Blume–Emery–Griffiths model on the triangular lattice, with J₁, J₂, J₃, J₄, K₁ and D

The infinite triangular lattice consists of the integer points (x, y), with metric R² = x² + xy + y². Each site has a spin S = 0 or ±1, and H = Σ J SᵢSⱼ + Σ K Sᵢ²Sⱼ² + Σ D Sᵢ², counting each pair once, with couplings labelled by symmetry class.

class | R² | example | pairs per site
1 | 1 | (0,0) to (1,0) | 3
2 | 3 | (0,0) to (1,1) | 3
3 | 4 | (0,0) to (2,0) | 3
4 | 7 | (0,0) to (2,1) | 6

Bound the ground-state energy per site, E₀, for (J₁, J₂, J₃, J₄, K₁, D) = (3, −1, 1, −1, −1, 1), (−10, −1, −5, 4, 3, 25) and (−8, 4, 5, −1, 8, 6).

With spatial averages Q = ⟨S²⟩, C = ⟨SᵢSⱼ⟩ and X = ⟨Sᵢ²Sⱼ²⟩, the energy per site is E = 3J₁C₁ + 3J₂C₂ + 3J₃C₃ + 6J₄C₄ + 3K₁X₁ + DQ. An inequality that holds in every state of a small cluster can be averaged over all the cluster's symmetry images. That makes it a linear constraint on these moments in any configuration, periodic or not. Below, a, b, c, … are the values on a cluster's sites, in order, and brackets give the classes of their pairs. Each step adds a constraint that the last optimum violates, and minimizes E again. The steps were picked from a wider search, with the final certificate known.

For (3, −1, 1, −1, −1, 1), E = Q + 9C₁ − 3C₂ + 3C₃ − 6C₄ − 3X₁. Term by term, E ≥ −24 at the moments (Q, C₁, C₂, C₃, C₄, X₁) = (0, −1, 1, −1, 1, 1).
On the pair a (0,0), b (1,1) [in class 2], the integer N = a−b has ⟨N⟩ = 0 and ⟨N²⟩ = 2Q − 2C₂, so N(N−1) ≥ 0 gives L₁ = Q − C₂ ≥ 0. It was −1 at the last optimum; now linear programming gives E ≥ −23 at (1, −1, 1, −1, 1, 1).
On the triangle a (0,0), b (1,0), c (2,1) [ab in class 1; bc in 2; ac in 4], (a+b−2c)(a+b−2c−1) ≥ 0 gives L₂ = 3Q + C₁ − 2C₂ − 2C₄ ≥ 0. It was −2; now E ≥ −20 at (1, −1, 0, −1, 1, 1).
On (0,0), (2,1), (1,2) [bc in 1; ab, ac in 4], (b+c−2a)(b+c−2a−1) ≥ 0 gives L₃ = 3Q + C₁ − 4C₄ ≥ 0. It was −2; now E ≥ −37/2 at (1, −1, 1/2, −1, 1/2, 1).
On (0,0), (1,0), (2,0) [ab, bc in 1; ac in 3], a² + 2b² + c² + 2ab + 2ac + 2bc − a²b² − b²c² ≥ 0 in all 3³ states, so L₄ = 2Q + 2C₁ + C₃ − X₁ ≥ 0. It was −2; now E ≥ −25/2 at (1, −1, 1/2, 0, 1/2, 0).
On (0,0), (1,0) [in class 1], −a² − b² + a²b² ≥ −1 in all 3² states, so L₅ = 1 − 2Q + X₁ ≥ 0. It was −1, but (1, −1, 1/2, 1, 1/2, 1) still reaches −25/2.
On the sites of L₂, a² + b² + ab − ac − bc − a²b² ≥ 0 in all 3³ states, so L₆ = 2Q + C₁ − C₂ − C₄ − X₁ ≥ 0. It was −1; now E ≥ −41/4 at (1, 0, 1/4, −1, 3/4, 1).
On the sites of L₃, b² + c² − ab − ac + bc − b²c² ≥ 0 in all 3³ states, so L₇ = 2Q + C₁ − 2C₄ − X₁ ≥ 0. It was −1/2; now E ≥ −19/2 at (1, 0, 1/2, −1, 1/2, 1).
On (0,0), (2,0), (0,2) [all pairs in class 3], ab + ac + bc ≥ −1 in all 3³ states, so L₈ = 1 + 3C₃ ≥ 0. It was −2; now E ≥ −9 at (1, −1/3, 1/3, −1/3, 1/3, 1).
The certificate is E + 9 = (9/4)L₄ + (15/4)L₅ + 3L₆ + (3/2)L₇ + (1/4)L₈ + 5(1 − Q), in which no term is negative. From above, a search of periodic cells suggests S = −1 where x − y ≡ 0, 1 mod 4; otherwise S = +1 (4-site cell). Per cell SᵢSⱼ sums to −4 over 12, 4 over 12, −4 over 12 and 8 over 24 pairs, which matches the optimum, so E₀ = −9.
Relative to the ordering energy (a uniformly random configuration’s energy minus this one’s), −2/3 + 9 = 25/3, the gap went 180%, 168%, 132%, 114%, 42%, 42%, 15%, 6.0%, 0, and dropping one constraint reopens it to 36% (L₄), 42% (L₅), 24% (L₆), 12% (L₇) or 6.0% (L₈). For general couplings the multipliers are (6J₁ + 3J₂ + 6J₄)/4 on L₄, (6J₁ − 3J₂ − 6J₄ + 12K₁)/4 on L₅, −3J₂ on L₆, (3J₂ − 6J₄)/2 on L₇, (4J₃ − 2J₁ − J₂ − 2J₄)/4 on L₈ and −6K₁ − D on (1 − Q). Varying D alone, the proof holds for D ≤ 6.

For (−10, −1, −5, 4, 3, 25), E = 25Q − 30C₁ − 3C₂ − 15C₃ + 24C₄ + 9X₁. With L₁ to L₈, E ≥ −69 at (0, 1, 0, 1, −1, 0).
On the sites of L₅, (a−b)(a−b−1) ≥ 0 gives L₉ = Q − C₁ ≥ 0. It was −1; now E ≥ −43 at (1/2, 1/2, 1/2, 1, −1, 0).
On the sites of L₅, −ab + a²b² ≥ 0 in all 3² states, so L₁₀ = −C₁ + X₁ ≥ 0. It was −1/2; now E ≥ −39 at (0, 0, 0, 1, −1, 0).
On (0,0), (2,0) [in class 3], (a−b)(a−b−1) ≥ 0 gives L₁₁ = Q − C₃ ≥ 0. It was −1; now E ≥ −38 at (1, 1, 1, 1, −1, 1).
On (0,0), (0,1), (2,1) [ab in 1; bc in 3; ac in 4], b² + c² − ab + ac − 2bc ≥ 0 in all 3³ states, so L₁₂ = 2Q − C₁ − 2C₃ + C₄ ≥ 0. It was −2; now E ≥ −23 at (1, 1, 1, 0, −1, 1).
On the rectangle a (0,0), b (2,0), c (−1,2), d (1,2) [ac, bd in 2; ab, cd in 3; ad, bc in 4], N = a−b−c+d has ⟨N⟩ = 0 and ⟨N²⟩ = 4Q − 4C₂ − 4C₃ + 4C₄, so N(N−1) ≥ 0 gives L₁₃ = Q − C₂ − C₃ + C₄ ≥ 0. It was −1; now E ≥ −20 at (1, 1, 0, 0, −1, 1).
On a (1,−1), b (−2,0), c (0,0), d (0,1) [ac, cd in 1; ad in 2; bc in 3; ab, bd in 4], a² + b² + c² + 2ab − 2ac + ad − 2bc + bd − cd ≥ 0 in all 3⁴ states, so L₁₄ = 3Q − 3C₁ + C₂ − 2C₃ + 3C₄ ≥ 0. It was −3; now E ≥ −11/2 at (1, 1, 5/6, −1/3, −1/2, 1).
On a (0,−1), b (0,0), c (1,0), d (2,0), e (−1,1), add these lines, whose means follow the arrows:
  2d² + a² + b² + c² + e² → 6Q
  2bc − 2(ab + be) − 3cd → −5C₁
  2ae − 2(ac + ce) → −2C₂
  −3bd → −3C₃
  3(ad + de) → 6C₄
Over 3⁵ states the least sum is 0, so L₁₅ = 6Q − 5C₁ − 2C₂ − 3C₃ + 6C₄ ≥ 0. It was −8/3; now E ≥ 0 at (0, 0, 0, 0, 0, 0).
The certificate is E = 9L₁₀ + L₁₂ + (1/2)L₁₃ + (5/2)L₁₄ + (5/2)L₁₅. Take S = 0 everywhere. Per cell SᵢSⱼ sums to 0 over 3, 0 over 3, 0 over 3 and 0 over 6 pairs, which matches the optimum, so E₀ = 0.
Relative to the ordering energy, 62/3, the gap went 334%, 208%, 189%, 184%, 111%, 97%, 27%, 0, and dropping one constraint reopens it to 21% (L₁₀), 2.4% (L₁₂), 0.57% (L₁₃), 29% (L₁₄) or 27% (L₁₅).

For (−8, 4, 5, −1, 8, 6), E = 6Q − 24C₁ + 12C₂ + 15C₃ − 6C₄ + 24X₁. With L₁ to L₁₅, E ≥ −17 at (1/9, 1/9, −1, −1/3, 1/9, 1/9).
On the sites of L₈, a² + b² + c² + 2ab + 2ac + 2bc ≥ 0 in all 3³ states, so L₁₆ = Q + 2C₃ ≥ 0. It was −5/9, but (2/3, 2/3, −1, −1/3, 2/3, 2/3) still reaches −17.
On a cluster of 6 sites, optimized weights (not listed), checked on all 3⁶ states, give L₁₇ = 16Q − 27C₁ + 16C₂ + 10C₃ − 8C₄ + X₁ ≥ 0. It was −94/3; now E ≥ −39/8 at (1/2, 0, −65/112, −1/4, −53/112, 0).
On a (0,0), b (1,0), c (2,0), d (0,1), e (1,1), f (0,2), add:
  −(b² + d² + e²) → −3Q
  ac + af + cf → 3C₃
  a²b² + a²d² + b²c² + b²d² + b²e² + c²e² + d²e² + d²f² + e²f² → 9X₁
Over 3⁶ states the least sum is −1, so L₁₈ = 1 − 3Q + 3C₃ + 9X₁ ≥ 0. It was −5/4; now E ≥ −13/6 at (2/9, 0, −65/252, −1/9, −53/252, 0).
The certificate is E + 13/6 = (15/4)L₁₀ + (1/2)L₁₆ + (3/4)L₁₇ + (13/6)L₁₈. Take S = −1 at (0,0), (2,1); S = +1 at (0,2), (0,3); otherwise S = 0, with periods (2,2), (−2,4) (12-site 2√3×2√3 cell). Per cell SᵢSⱼ sums to 2 over 36, −4 over 36, −6 over 36 and 4 over 72 pairs, and the moments are (1/3, 1/18, −1/9, −1/6, 1/18, 1/18), so E₀ = −13/6.
Relative to the ordering energy, 44/3 + 13/6 = 101/6, the gap went 88%, 88%, 16%, 0, and dropping one constraint reopens it to 9.1% (L₁₀), 1.6% (L₁₆), 88% (L₁₇) or 16% (L₁₈). The simpler choice of S = −1 where 2x − y ≡ 0 mod 8; S = +1 for 4; otherwise S = 0 (8-site cell) has moments (1/4, 0, −1/12, −1/12, 1/12, 0), so the certificate's nonzero terms are L₁₆ = 1/12 and L₁₇ = 7/6, and it lies (1/2)·(1/12) + (3/4)·(7/6) = 11/12 above the lower bound.

The searches whose results were kept took 0.6 s.